The Ising ferromagnet in a field on the ruby lattice, from its Lee–Yang zeros

The infinite ruby lattice has sites A to F in each cell (r₁,r₂). The bonds are A–B, A–C, A–D(−1,0), A–E(0,−1), B–C, B–D, B–F(0,−1), C–E, C–F(−1,0), D–E, D–F, E–F and their translates, where a bare letter means cell 0. Relative to all spins up, each bond of unlike spins has weight u = e^(−2βJ) = 2/3, and each down spin z = e^(−2βh) = 1/3. Bound p = lim (ln Z)/N per site.

Bounds, including that on the zeros' angle, are rounded outwards (lower ones down, upper ones up). Gaps come from the printed numbers.

By Lee and Yang all zeros lie at z = e^(iθ), so p is the mean of g(x) = ½ ln(4/9 + (1/3)x) over x = 2 − 2cos θ in [0, 4], and g's derivatives alternate in sign. The cluster expansion p = Σ bₖzᵏ gives cₖ = ⟨cos kθ⟩ = −k bₖ, and then ⟨x⟩ = 2 − 2c₁, ⟨x²⟩ = 6 − 8c₁ + 2c₂, and so on.

A cell has six sites of coordination 4, twelve bonds, two triangles and three four-rings. Expanding the density of down spins on Weitz's tree of self-avoiding walks gives:
b₁ = u⁴, so c₁ = −16/81
b₂ = 2u⁶ − (5/2)u⁸, so c₂ ≈ −0.1561
b₃ = (1/3)u⁶ + 5u⁸ − 15u¹⁰ + 10u¹², so c₃ ≈ −0.1239
b₄ = (5/2)u⁸ + 10u¹⁰ − 70u¹² + 106u¹⁴ − (195/4)u¹⁶, so c₄ ≈ −0.08132
b₅ = u⁸ + 10u¹⁰ + 2u¹² − 269u¹⁴ + 744u¹⁶ − 753u¹⁸ + (1326/5)u²⁰, so c₅ ≈ −0.04665
b₆ = (1/2)u⁸ + 6u¹⁰ + (163/6)u¹² − 121u¹⁴ − (1585/2)u¹⁶ + (12416/3)u¹⁸ − (14257/2)u²⁰ + 5417u²² − (3095/2)u²⁴, so c₆ ≈ −0.003961
The next cₖ are about 0.0293, 0.0391, 0.0453, 0.0360, 0.0170.

For k = 0, 1, …, the moments mₖ = ⟨xᵏ⟩ begin 1, 194/81, 47686/6561, 4304828/177147, then about 85.2034, 307.125. The means of (4 − x)xᵏ begin 130/81, 15170/6561, 845260/177147, then about 12.0001, 33.6887. These means, and the rules and series below, use the unrounded cₖ.

A Gauss, Radau or Lobatto rule replaces the spectrum by a few weighted nodes with the same moments up to order K, fixing none, one or both ends of x's range as nodes. The others are the roots of a polynomial that is orthogonal under the weight which vanishes at those ends. The rule integrates a Hermite interpolant of g, whose remainder has one sign, so rules with a node at 0 give lower bounds and the others upper bounds.
K = 1: Lobatto gives (65/162) g(0) + (97/162) g(4) ≈ −0.163 + 0.172, so p ≥ 0.009.
   Gauss gives g(194/81), so p ≤ 0.109.
K = 2: Radau gives 0.2108 g(0) + 0.7892 g(3.035) ≈ −0.0855 + 0.1483, so p ≥ 0.062.
   Radau gives (338/539) g(1.4406) + (201/539) g(4) ≈ −0.0246 + 0.1073, so p ≤ 0.083.
K = 3: Lobatto gives 0.121134 g(0) + 0.578623 g(2.0637) + 0.300243 g(4) ≈ −0.04912 + 0.03596 + 0.08637, so p ≥ 0.0732.
   Gauss, from the roots of 1318761x² − 5934708x + 4629106, gives 0.4418 g(1.004) + 0.5582 g(3.496) ≈ −0.0551 + 0.1329, so p ≤ 0.0778.
K = 4: Radau, from the roots of x² − 5.1045x + 5.3440, gives 0.07232 g(0) + 0.45118 g(1.4706) + 0.4765 g(3.634) ≈ −0.02932 − 0.01525 + 0.12014, so p ≥ 0.0755.
   Radau, from the roots of x² − 3.5584x + 2.1534, gives 0.3324 g(0.7731) + 0.43831 g(2.7853) + 0.2293 g(4) ≈ −0.0588 + 0.0695 + 0.0660, so p ≤ 0.0767.

Gaps are relative to the last row's midpoint, p ≈ 0.0763, and K = 9 is skipped.
K | p ≥ | p ≤ | gap/p
5 | 0.07613 | 0.07642 | 0.38%
6 | 0.076282 | 0.076352 | 0.092%
7 | 0.076318 | 0.076337 | 0.025%
8 | 0.0763281 | 0.0763329 | 0.0063%
10 | 0.07633132 | 0.07633166 | 0.00045%
11 | 0.076331498 | 0.076331589 | 0.00012%
These rules and 11 exact moments took 1 s. The cluster expansion begins with about 0.065844 + 0.0086708 + 0.0015299 + 0.00025099 ≈ 0.07630. Over a range of z, K = 8 gives:
z | p ≥ | p ≤
1/10 | 0.020576 | 0.020577
1/4 | 0.054993 | 0.054994
1/3 | 0.076328 | 0.076333
1/2 | 0.12484 | 0.12498
3/4 | 0.2141 | 0.2170
9/10 | 0.273 | 0.285

The magnetization is M = ⟨(8/9)/(4/9 + (1/3)x)⟩. That function's derivatives have the opposite signs, so the K = 11 rules swap sides and give 0.8220919 ≤ M ≤ 0.8220940. The lowest node of the upper rule for p, x = 0.3795, proves that zeros come within 0.627 radians of z = 1.